Bose–Bose mixture on the triangular tube at filling 1/2 + 1/4

Each site of the infinite triangular tube (three legs, joined by a triangle of rungs at every step) holds any number of bosons a and b, with n = n_a + n_b. A site has 2 leg bonds and 2 rung bonds.
H = −Σ_leg K_ij − 2 Σ_rung K_ij + Σ u_i, with K_ij = a_i†a_j + ¼b_i†b_j + h.c. and u = 3n_a(n_a − 1) + 6n_b(n_b − 1) + 12n_a n_b.
Bound e, the lowest energy per site at mean density ⟨n_a⟩ = 1/2 and ⟨n_b⟩ = 1/4.

Bounds and percentage ranges are rounded outwards (lower ends down, upper ends up). Gaps and other percentages come from the printed numbers.

Anderson's bound writes H as a sum of overlapping cluster Hamiltonians h, each at least its lowest level. A chemical potential handles the density: replacing u by v = u + 3.37n_a − 0.96n_b shifts e by 1.445. Each h conserves N = Σ n, so small N can be diagonalized (levels at or near the minimum are rounded down, to certified floors). For the tail of large N, h is bounded by a sum of one-site floors, since K_ij ≤ κ_i + κ_j with κ = n_a + ¼n_b, and minimizing over the composition gives u ≥ 3n² − 3n_a − 6n_b. Of the coefficients of n_a and n_b, the lower is used for n.
A leg bond has h = −K₁₂ + (1/6)(v₁ + v₂). On |a, b⟩, |ab, 0⟩ (symmetrized) it is [241/600, −5/4; −5/4, 1441/600]. For N = 0…5 the lowest levels, with their (N_a, N_b), are 0, −0.4384 (1, 0), −0.4383 (2, 0), 0.039 (3, 0), 0.999 (4, 0), 2.447 (5, 0). For whole n the floor is 0.5n² − 1.41n ≥ 2n − 5.73 on each end, so h ≥ 2N − 11.46, which is at least 0.54 from N = 6 on.
A rung bond has 2 times the h of a leg bond.
So e ≥ −1.445 − 0.4384 − 0.8768 ≥ −2.761.

Trial states bound e from above. The best Gutzwiller product of one-site states that was found without phase separation has probabilities P(0), P(1), … ≈ 0.345, 0.564, 0.086, 0.005, <0.001, … with |⟨a⟩| = 0.65 and |⟨b⟩| = 0.40. From its unrounded amplitudes, on-site energy 0.7485 and hopping −2.7918 give e ≤ −2.043. Products of clusters of 2 sites, holding 1/6 of the leg bonds and 1/3 of the rung bonds, give −2.071. Matrix-product states of bond dimension 2, 4 and 8 give −2.157, −2.385 and −2.389. Separating the species, each at density 3/4, in a matrix-product state, gives 2/3 × (−3.398) + 1/3 × (−0.418), or e ≤ −2.404.

In the table, a cluster's bonds first have equal weights within a class, each with its share of its ends. Then each u, n_a, n_b and bond gets its own weight. The chemical potential is optimized for every entry. Sectors up to the listed N (lower for a row's smaller clusters) are certified one by one, on symmetric states, which hold the lowest level by Perron–Frobenius. Gaps from the reweighted bounds to −2.404 are relative to T = 2.99, the size of the hopping energy in the phase-separated state.
clusters | sites | N ≤ | states in the largest sector | e ≥ (equal) | e ≥ (reweighted) | gap | seconds
bonds | 2, 2 | 18 | 50 | −2.760 | −2.760 | 12% | 2
pairs of adjacent bonds of one class | 3, 3 | 10 | 225 | −2.670 | −2.662 | 8.6% | 2
triangles + leg bonds | 3, 2 | 10 | 78 | −2.707 | −2.689 | 9.5% | 0.5
4-rings | 4 | 12 | 1776 | −2.602 | −2.602 | 6.6% | 2

At the optimum the 4-site cluster has N = 3. Thus −2.602 ≤ e ≤ −2.404, and the Gutzwiller bound is too high by 12% to 19% of T.

With the hopping scaled by s, using reweighted pairs of adjacent bonds of one class:
s | e ≥ | Gutzwiller e ≤
1/4 | −0.519 | −0.286
1/2 | −1.187 | −0.762
3/4 | −1.911 | −1.368
5/4 | −3.431 | −2.758
3/2 | −4.219 | −3.500
2 | −5.844 | −5.036
As e is concave in s, the true hopping energy at s = 1 is at least (−5.844 + 2.404)/1 = −3.44 and at most (−2.404 + 0.519)/0.75 < −2.513.